Barta and Temple with polynomials for a linear potential in a ball

(a) A particle in the unit ball, with ψ = 0 on the boundary, has H = −∇² + V with V = 2r (ħ²/2m = 1). E₀ is its lowest energy with angular momentum ℓ = 2. Enclose E₀.
(b) As in (a), with V = 4r.
(c) As in (a), with V = 8r.

Bounds are rounded outwards (lower ones down, upper ones up), the second level without V is rounded down, and energy variances are rounded up. Gaps and percentages come from the rounded numbers as printed.

(a) Writing ψ = r²Yf(r), with Y a spherical harmonic, makes f a radial function in 7 dimensions, with ∇²f = f″ + 6f′/r and weight r⁶.

If f > 0 inside, Barta's inequality gives E₀ ≥ inf U, where U = Hf/f.

For f = (1 − r)(1 − 3r/4) = 1 − 7r/4 + 3r²/4, Hf = 21/(2r) − 21/2 + 2r − 7r²/2 + 3r³/2, and
  r(4 − 3r)(U − 164/5) = 42 − 656r/5 + 532r²/5 − 6r³ = (r − 2/3)²(292/5 − 6r) + 40(r − 19/30)² ≥ 0
so E₀ ≥ 164/5 = 32.8.

Without V the second level of this sector is j² > 82, with j the second zero of the Bessel function of order 5/2. As
  V = 2r ≥ 0
H's second level is E₁ ≥ 82 = ρ. If E₁ ≥ ρ, then (H − E₀)(H − ρ) ≥ 0, so a state of mean energy η < ρ and variance σ² gives Temple's bounds η − σ²/(ρ − η) ≤ E₀ ≤ η.

For f = 1 − 7r/4 + 3r²/4, (H − 35)f = 21/(2r) − 91/2 + 253r/4 − 119r²/4 + 3r³/2. Averaging over the normalized measure, ⟨rⁿ⟩ = 7/(n + 7). Then
  ‖f‖² = ⟨1 − 7r/2 + 73r²/16 − 21r³/8 + 9r⁴/16⟩ = 1 − 49/16 + 511/144 − 147/80 + 63/176 = 13/1980
  (f, (H − 35)f) = ⟨21/(2r) − 511/8 + 603r/4 − 2793r²/16 + 101r³ − 399r⁴/16 + 9r⁵/8⟩ = 49/4 − 511/8 + 4221/32 − 6517/48 + 707/10 − 2793/176 + 21/32 = −7/2640
  ‖(H − 35)f‖² = ⟨441/(4r²) − 1911/(2r) + 6797/2 − 12761r/2 + 107829r²/16 − 31199r³/8 + 17197r⁴/16 − 357r⁵/4 + 9r⁶/4⟩ = 3087/20 − 4459/4 + 6797/2 − 89327/16 + 83867/16 − 218393/80 + 120379/176 − 833/16 + 63/52 = 133/2288
so η = 35 + (−7/2640)/(13/1980) = 1799/52 and σ² = (133/2288)/(13/1980) − (21/52)² < 8.7. Thus E₀ ≥ 1799/52 − 8.7/(82 − 1799/52) > 34.412.

So 34.412 ≤ E₀ ≤ 34.597, a gap of 0.56% of the kinetic energy (33.2). Numerically (uncertified) E₀ ≈ 34.5110. On the same scale the lower bounds 32.800 and 34.412 miss it by 5.2% and 0.30%, and the upper by 0.26%.

(b) For f = (1 − r)(1 − 3r/4) = 1 − 7r/4 + 3r²/4, Hf = 21/(2r) − 21/2 + 4r − 7r² + 3r³, and
  r(4 − 3r)(U − 34) = 42 − 136r + 118r² − 12r³ = (r − 2/3)²(70 − 12r) + 32(r − 7/12)² ≥ 0
so E₀ ≥ 34.

As
  V = 4r ≥ 0
H's second level is E₁ ≥ 82 = ρ.

For f = 1 − 4r/3 + r³/3, (H − 36)f = 8/r − 36 + 44r − 16r²/3 − 12r³ + 4r⁴/3. Averaging over the normalized measure, ⟨rⁿ⟩ = 7/(n + 7). Then
  ‖f‖² = ⟨1 − 8r/3 + 16r²/9 + 2r³/3 − 8r⁴/9 + r⁶/9⟩ = 1 − 7/3 + 112/81 + 7/15 − 56/99 + 7/117 = 592/57915
  (f, (H − 36)f) = ⟨8/r − 140/3 + 92r − 184r²/3 − 152r³/9 + 32r⁴ − 32r⁵/9 − 4r⁶ + 4r⁷/9⟩ = 28/3 − 140/3 + 161/2 − 1288/27 − 532/45 + 224/11 − 56/27 − 28/13 + 2/9 = −17/12870
  ‖(H − 36)f‖² = ⟨64/r² − 576/r + 2000 − 9760r/3 + 2128r² + 416r³ − 10112r⁴/9 + 736r⁵/3 + 1168r⁶/9 − 32r⁷ + 16r⁸/9⟩ = 448/5 − 672 + 2000 − 8540/3 + 14896/9 + 1456/5 − 70784/99 + 1288/9 + 8176/117 − 16 + 112/135 = 292/3861
so η = 36 + (−17/12870)/(592/57915) = 42471/1184 and σ² = (292/3861)/(592/57915) − (153/1184)² < 7.39. Thus E₀ ≥ 42471/1184 − 7.39/(82 − 42471/1184) > 35.710.

So 35.710 ≤ E₀ ≤ 35.871, a gap of 0.48% of the kinetic energy (33.2). Numerically (uncertified) E₀ ≈ 35.8014. On the same scale the lower bounds 34.000 and 35.710 miss it by 5.4% and 0.28%, and the upper by 0.21%.

(c) For f = (1 − r)(1 − 3r/4) = 1 − 7r/4 + 3r²/4, Hf = 21/(2r) − 21/2 + 8r − 14r² + 6r³, and
  r(4 − 3r)(U − 183/5) = 42 − 732r/5 + 709r²/5 − 24r³ = (r − 3/5)²(322/5 − 24r) + (243/5)(r − 28/45)² ≥ 0
so E₀ ≥ 183/5 = 36.6.

As
  V = 8r ≥ 0
H's second level is E₁ ≥ 82 = ρ.

For f = 1 − 7r/4 + 3r²/4, (H − 38)f = 21/(2r) − 97/2 + 149r/2 − 85r²/2 + 6r³. Averaging over the normalized measure, ⟨rⁿ⟩ = 7/(n + 7). Then
  ‖f‖² = ⟨1 − 7r/2 + 73r²/16 − 21r³/8 + 9r⁴/16⟩ = 1 − 49/16 + 511/144 − 147/80 + 63/176 = 13/1980
  (f, (H − 38)f) = ⟨21/(2r) − 535/8 + 669r/4 − 837r²/4 + 545r³/4 − 339r⁴/8 + 9r⁵/2⟩ = 49/4 − 535/8 + 4683/32 − 651/4 + 763/8 − 2373/88 + 21/8 = 1/352
  ‖(H − 38)f‖² = ⟨441/(4r²) − 2037/(2r) + 15667/4 − 8119r + 39195r²/4 − 13829r³/2 + 10801r⁴/4 − 510r⁵ + 36r⁶⟩ = 3087/20 − 4753/4 + 15667/4 − 56833/8 + 30485/4 − 96803/20 + 75607/44 − 595/2 + 252/13 = 289/5720
so η = 38 + (1/352)/(13/1980) = 3997/104 and σ² = (289/5720)/(13/1980) − (45/104)² < 7.51. Thus E₀ ≥ 3997/104 − 7.51/(82 − 3997/104) > 38.260.

So 38.260 ≤ E₀ ≤ 38.433, a gap of 0.52% of the kinetic energy (33.2). Numerically (uncertified) E₀ ≈ 38.3727. On the same scale the lower bounds 36.600 and 38.260 miss it by 5.3% and 0.34%, and the upper by 0.18%.